Frustrating spins 1 on a ring of 6 with one edge capped

All 7 sites have spin s = 1. H = Σ J Sᵢ·Sⱼ over 8 bonds:
J = 1 on 1–6, 1–7, 2–7, 3–4, 4–5, 5–6
J = x on 1–2, 2–3
As x rises from 0, bound the first point x* at which the ground state's total spin changes.

Bounds are rounded outwards (lower ones down, upper ones up), and the intercepts and slopes of the states' lines are rounded up. Percentages come from the printed bounds.

Write H = A + xB. For x ≤ 0, Lieb–Mattis applies to the sublattices {1,2,3,5} and {4,6,7}, of spins 4×1 = 4 and 3×1 = 3, so S = 1. Let E be the lowest energy with S = 1, and F that of the other 7 sectors. Certified diagonalization (<0.1 s) gives, at x = 0:
S | multiplets | energy ≥ | slope ⟨B⟩ ≤
0 | 36 | −8.304 | −0.460
1 | 91 | −8.635 | 1.467
2 | 105 | −7.524 | 1.597
3 | 84 | −5.903 | 1.677
4 | 49 | −3.748 | 1.734
The 3 sectors left out have energy ≥ −1.075.

Split B into solvable pieces, with S(…) summing spins:
  S₂·S(1,3) ≥ −1×(2 + 1) = −3
So B ≥ −3. By Weyl, F ≥ −8.304 − 3x while E's state at x = 0 gives E ≤ −8.634 + 1.467x, so x* ≥ 0.33/4.467 ≥ 0.0738.

E and F are concave, so they lie above their chords and below their states' lines ⟨A⟩ + x⟨B⟩. The spin holds while one of E's lines is under F's chords, and has changed once one of F's lines is under E's chords. A coarse scan first finds the spin changed at x = 0.5, so start there.
x = 0.5: E ≥ −8.105 with line −8.209 + 0.211x, and F ≥ −8.701 (S = 0) with line −8.149 − 1.101x.
  −8.634 + 1.467x minus F's chord is −0.33 at 0 and 0.8005 at 0.5, so x* ≥ 0.5×0.33/1.1305 ≥ 0.145.
  S = 0's line from x = 0, −8.303 − 0.46x, minus E's chord is 0.332 at 0 and −0.428 at 0.5, so x* ≤ 0.5×0.332/0.76 ≤ 0.219.
x = 0.2: E ≥ −8.363 with line −8.608 + 1.231x, and F ≥ −8.424 (S = 0) with line −8.276 − 0.734x.
  −8.608 + 1.231x minus F's chord is −0.304 at 0 and 0.0622 at 0.2, so x* ≥ 0.2×0.304/0.3662 ≥ 0.1660.
  −8.276 − 0.734x minus E's chord is 0.359 at 0 and −0.0598 at 0.2, so x* ≤ 0.2×0.359/0.4188 ≤ 0.1715.
x = 0.17: E ≥ −8.4001 with line −8.6169 + 1.2756x, and F ≥ −8.402 (S = 0) with line −8.2838 − 0.6949x.
  −8.6169 + 1.2756x minus F's chord is −0.3129 at 0 and 0.001952 at 0.17, so x* ≥ 0.17×0.3129/0.314852 ≥ 0.1689.
  −8.2838 − 0.6949x minus E's chord is 0.3512 at 0 and −0.001833 at 0.17, so x* ≤ 0.17×0.3512/0.353033 ≤ 0.1692.

So 0.1689 ≤ x* ≤ 0.1692. The width is 0.18% of the lower end, and Weyl's bound reached 44% of that end. To first order in x, S = 0 would cross at (−8.304 + 8.635)/(1.467 + 0.46) ≈ 0.172. Classical spins start to cant near 0.146. Further diagonalization finds a ground state with S = 0 at x = 0.17, 0.5 and 1; S = 1 at x = 1.5, 2, 3, 5 and 10.